Is there a complete gap above band 4 of an orthorhombic lattice with space group Pcc2?

An atom in the infinite continuum has H = −∇² + V with

V = −cos x − 1.5 cos y + 1.5 sin x sin y cos z + 0.8 sin 2x sin y sin z.

The coordinates are the phases bᵢ·r of the cell's reciprocal basis, so ∇² = ∂x² + 1.5∂y² + 2∂z², with energies in units of ħ²b₁²/2m. Reciprocal vectors G = (h, j, l) have integer entries, and |G|² = h² + 1.5j² + 2l². Bound Δ = min E₅(k) − max E₄(k), over the whole Brillouin zone of the primitive cell.

Bounds are rounded outwards (lower ones down, upper ones up), and squared distances are rounded up. Percentages and bounds on Δ come from the printed numbers, unless marked “before rounding” or “by slope”.

Term by term V ≥ −(1×1 + 1.5×1 + 1.5×1 + 0.8×1) = −4.8, and subdividing the cell proves V ≥ v = −2.72.

Symmetry and time reversal leave 1/8 of the zone, a polyhedron with corners Γ = (0, 0, 0), X = (1/2, 0, 0), Y = (0, 1/2, 0), Z = (0, 0, 1/2), S = (1/2, 1/2, 0), U = (1/2, 0, 1/2), T = (0, 1/2, 1/2) and R = (1/2, 1/2, 1/2), where |k|² ≤ 9/8. Plane waves up to a cutoff give upper bounds. On the rest H(k) ≥ d(G) = (|G| − |k|max)² − 2.72. If every d exceeds 1.6, subtracting Σ V|G⟩⟨G|V/(d − 1.6) over them (Schur) gives a lower matrix, whose levels below 1.6 are lower bounds at every k. Where a coarse search puts the edges, the two matrices give:

G² up to | waves | least d | E₄ at X | E₅ at (0, 1/4, 1/4)
4.5 | 29 | (√5.5 − 1.06)² − 2.72 ≈ −1.1 | ≤ 1.058, no lower bound | ≤ 0.905, no lower bound
9 | 71 | (√9.5 − 1.06)² − 2.72 ≈ 1.4 | ≤ 0.930, no lower bound | ≤ 0.836, no lower bound
15.5 | 149 | (√16 − 1.06)² − 2.72 ≈ 5.9 | [0.9045, 0.9087] | [0.8277, 0.8298]
23.5 | 273 | (√24 − 1.06)² − 2.72 ≈ 12.0 | [0.90698, 0.90710] | [0.829005, 0.829065]

With 273 waves, the symmetry points and corners (not all listed) show that Δ ≤ 0.89 − 0.906 = −0.016:

k | levels for V = 0 | lower bands, roughly | E₄ | E₅
Γ | 0, 1 (×2), 3/2 (×2) | −0.99, 0.25, 0.68 | [0.824, 0.825] | [0.889, 0.890]
X | 1/4 (×2), 7/4 (×4) | −0.96, −0.05, 0.85 | [0.906, 0.908] | [1.064, 1.065]
Y | 3/8 (×2), 11/8 (×4) | −0.94, 0.29, 0.40 | [0.730, 0.731] | [0.901, 0.902]
Z | 1/2 (×2), 3/2 (×4) | −0.50, −0.50, 0.67 | [0.666, 0.667] | [1.172, 1.173]
S | 5/8 (×4), 21/8 (×12) | −0.91, −0.01, 0.43 | [0.892, 0.894] | [1.110, 1.111]

In between, use that H(k) − |k|² is affine in k. Cut the domain into six cells and freeze the four lowest states of each centre. Their top Ritz value is at least E₄ and convex in k, so the corners prove E₄ ≤ 1.765:

corners | top Ritz value there
Γ, Z, T, R | 1.356, 1.071, 0.886, 0.878
Γ, Z, U, R | 1.765, 0.871, 0.622, 0.808
Γ, Y, T, R | 1.192, 1.051, 0.851, 0.981
Γ, Y, S, R | 1.221, 1.067, 1.106, 0.968
Γ, X, U, R | 1.387, 1.137, 0.985, 0.932
Γ, X, S, R | 1.184, 1.081, 1.135, 0.948

For E₅, cut the domain afresh, and in each cell add to the lower matrix a large multiple of the projector on the centre's four lowest states. That has rank four, so the least eigenvalue μ is still at most E₅. For any point c, μ − |k − c|² is concave in k, so its least value at the corners bounds the whole cell. With rounded entries this gives E₅ ≥ 0.251:

corners | μ there | c | squared distance to c | least difference
Γ, Z, T, R | 0.620, 1.089, 0.937, 0.725 | (0.23, 0.23, 0.23) | 0.239, 0.279, 0.309, 0.329 | 0.381
Γ, Z, U, R | 0.553, 1.018, 1.316, 0.791 | (0.2, 0.2, 0.2) | 0.180, 0.280, 0.330, 0.405 | 0.373
Γ, Y, T, R | 0.616, 0.664, 0.946, 0.525 | (0.27, 0.27, 0.27) | 0.329, 0.299, 0.259, 0.239 | 0.286
Γ, Y, S, R | 0.547, 0.595, 1.001, 0.533 | (0.25, 0.25, 0.25) | 0.282, 0.282, 0.282, 0.282 | 0.251
Γ, X, U, R | 0.510, 0.988, 0.983, 0.743 | (0.2, 0.2, 0.2) | 0.180, 0.230, 0.330, 0.405 | 0.330
Γ, X, S, R | 0.508, 0.993, 0.994, 0.602 | (0.23, 0.23, 0.23) | 0.239, 0.259, 0.289, 0.329 | 0.269

Conversely, E₄ ≥ 0.90698 at X and E₅ ≤ 0.704 at about (0, 0.156, 0.070), found by the bisection below, so Δ ≤ −0.20298. The slack is the distance to that, as a share of its size. Now bisect the worst cell repeatedly, each half keeping its parent's bound if that is better. Here the corner values and distances aren't rounded. For comparison, the last column uses only that √(E + 2.72) has slope at most 1 in k, with at least as many cells.

cells | max E₄ ≤ | min E₅ ≥ | Δ ≥ | slack | time | Δ ≥, by slope
6 + 6 | 1.765 | 0.259 | −1.506 | 642% | 0.9 s | −4.374
8 + 8 | 1.372 | 0.287 | −1.085 | 435% | 1.4 s | −4.227
40 + 40 | 1.056 | 0.608 | −0.448 | 121% | 9.5 s | −2.239
200 + 200 | 0.977 | 0.699 | −0.278 | 37% | 47 s | −1.231
800 + 800 | 0.937 | 0.701 | −0.236 | 16% | 220 s | −0.740

So −0.236 ≤ Δ ≤ −0.20298, and the bands overlap. Before rounding, the cutoff's uncertainty in the two levels behind the upper bound makes up under 1% of this interval. Discarding the cells whose bounds rule them out puts the minimum within 0.32 of (0, 0.156, 0.07), up to symmetry. The symmetry points and corners alone overestimate Δ by at least 0.889 − 0.908 + 0.2029 = 0.1839.

The same proof at other depths gives:

V scaled by | max E₄ | min E₅ | Δ
0.5 | [1.645, 1.664] | [1.012, 1.020] | [−0.652, −0.625]
1 | [0.90698, 0.937] | [0.701, 0.704] | [−0.236, −0.20298]
1.5 | [0.180, 0.211] | [0.142, 0.197] | [−0.069, 0.017]
2 | [−0.580, −0.549] | [−0.786, −0.672] | [−0.237, −0.092]